Classical Heisenberg spins on the Shastry–Sutherland lattice, with J₁, J₂ and J₃

The infinite Shastry–Sutherland lattice has sites (1,−2), (−2,−1), (2,1), (−1,2), repeated with periods (6,0) and (0,6), with metric R² = x² + y². Each site has a classical unit vector S in three dimensions, and H = Σ J Sᵢ·Sⱼ, counting each pair once, with couplings labelled by symmetry class.

class | R² | example | pairs per site
1 | 8 | (4,−1) to (2,1) | 1/2
2 | 10 | (2,1) to (−1,2) | 2
3 | 20 | (−2,−1) to (2,1) | 1

Bound the ground-state energy per site, E₀, for (J₁, J₂, J₃) = (−10, 1, 1), (10, 2, −3), (−2, 2, 1) and (4, −1, −2).

The Luttinger–Tisza method relaxes |S| = 1 on every site to ⟨|S|²⟩ = 1 on average. The energy is then a quadratic form in Fourier modes, so E₀ ≥ min λ(k), where λ is the lowest eigenvalue of Λ = ½ Σ J e^(ik·r), summed over the separations r from one sublattice to another. Here k·r = ux + vy, and the sublattices are those of (2,1), (1,−2), (−1,2) and (−2,−1). The nonzero upper entries are
Λ₁₂ = Λ₃₄ = (1/2)J₂(e^(i(−u+3v)) + e^(i(−u−3v)))
Λ₁₃ = Λ₂₄ = (1/2)J₂(e^(i(3u+v)) + e^(i(−3u+v)))
Λ₁₄ = (1/2)J₁ e^(i(2u−2v)) + (1/2)J₃(e^(i(2u+4v)) + e^(i(−4u−2v)))
Λ₂₃ = (1/2)J₁ e^(i(−2u−2v)) + (1/2)J₃(e^(i(4u−2v)) + e^(i(−2u+4v)))

Symmetric points of the zone, with some exact eigenvalues, are:
k₁ = (0°, 0°): (−J₁ − 2J₃)/2 (×2), (J₁ − 4J₂ + 2J₃)/2, (J₁ + 4J₂ + 2J₃)/2
k₂ = (30°, 0°)
k₃ = (30°, 30°): (J₁ − 2J₃)/2 (×2), (2J₃ − J₁)/2 (×2)

For (−10, 1, 1), in terms of each class's mean C = ⟨Sᵢ·Sⱼ⟩, the energy per site is E = −5C₁ + 2C₂ + C₃ ≥ −8. A squared sum of the spins a, b, c, … of a cluster is never negative, and averaging it over the cluster's symmetry images constrains these means. Brackets give the classes of its pairs.
On the square a (1,−2), b (−2,−1), c (2,1), d (−1,2) [ab, ac, bd, cd in class 2; ad, bc in 3], ⟨|a + b + c + d|²⟩ = 4 + 8C₂ + 4C₃, so L₁ = 1 + 2C₂ + C₃ ≥ 0. So E + 6 = L₁ + 5(1 − C₁) ≥ 0.
In floating point, λ = −6, −5.0990, −6 at the symmetric points. The least found is −6, at k₁ and k₃.
Collinear spins at azimuth k·r + φ on the site at r (one φ for each sublattice), with k = (0°, 0°), φ = (0°, 180°, 180°, 0°), all at polar angle 90° (as whenever none is given), have C = (1, −1, 1) and E = −6. So E₀ = −6. Relative to the size of the upper bound, the gaps were 33% (bonds) and 0 (squares). The lower bound used only ⟨|S|²⟩ = 1, so it holds for every mode. The uniform mode has eigenvalue −2, so at magnetization M, E ≥ −6 + 4M², and a field h ≥ 8, which adds −hM, saturates the spins.

For (10, 2, −3), E = 5C₁ + 4C₂ − 3C₃ ≥ −12.
On the 5-site cluster a (1,−2), b (−4,1), c (2,1), d (−1,2), e (1,4) [de in 1; ac, bd, cd, ce in 2; ad in 3; ab, be in a further class 5, with R² = 34; ae, bc in a further class 6, with R² = 36], ⟨|b + c + 2d + e − a|²⟩ = 8 + 4C₁ + 8C₂ − 4C₃, so L₂ = 2 + C₁ + 2C₂ − C₃ ≥ 0. So E + 8 = 2L₂ + 3(1 + C₁) + (1 − C₃) ≥ 0.
Here λ = −2, −5.3852, −8 at the symmetric points. The least found is −8, at k₃.
Coplanar spins with k = (30°, 30°), φ = (0°, 180°, 120°, 180°) have C = (−1, 0, 1) and E = −8. So E₀ = −8. The gaps were 50% (bonds) and 0 (squares).

For (−2, 2, 1), E = −C₁ + 4C₂ + C₃ ≥ −6. Better, E + 4 = L₁ + (1 − C₁) + 2(1 + C₂) ≥ 0.
Here λ = −4, −2.2361, −2 at the symmetric points. The least found is −4, at k₁.
Collinear spins with k = (0°, 0°), φ = (0°, 180°, 180°, 0°) have C = (1, −1, 1) and E = −4. So E₀ = −4. The gaps were 50% (bonds) and 0 (squares).

For (4, −1, −2), E = 2C₁ − 2C₂ − 2C₃ ≥ −6.
On the sites of L₂, ⟨|2d + e − a − b − c|²⟩ = 8 + 4C₁ − 8C₂ − 4C₃, so L₃ = 2 + C₁ − 2C₂ − C₃ ≥ 0. So E + 4 = L₃ + (1 + C₁) + (1 − C₃) ≥ 0.
Here λ = −2, −2.2361, −4 at the symmetric points. The least found is −4, at k₃.
Coplanar spins with k = (30°, 30°), φ = (0°, 180°, 120°, 180°) have C = (−1, 0, 1) and E = −4. So E₀ = −4. The gaps were 50% (bonds) and 0 (squares).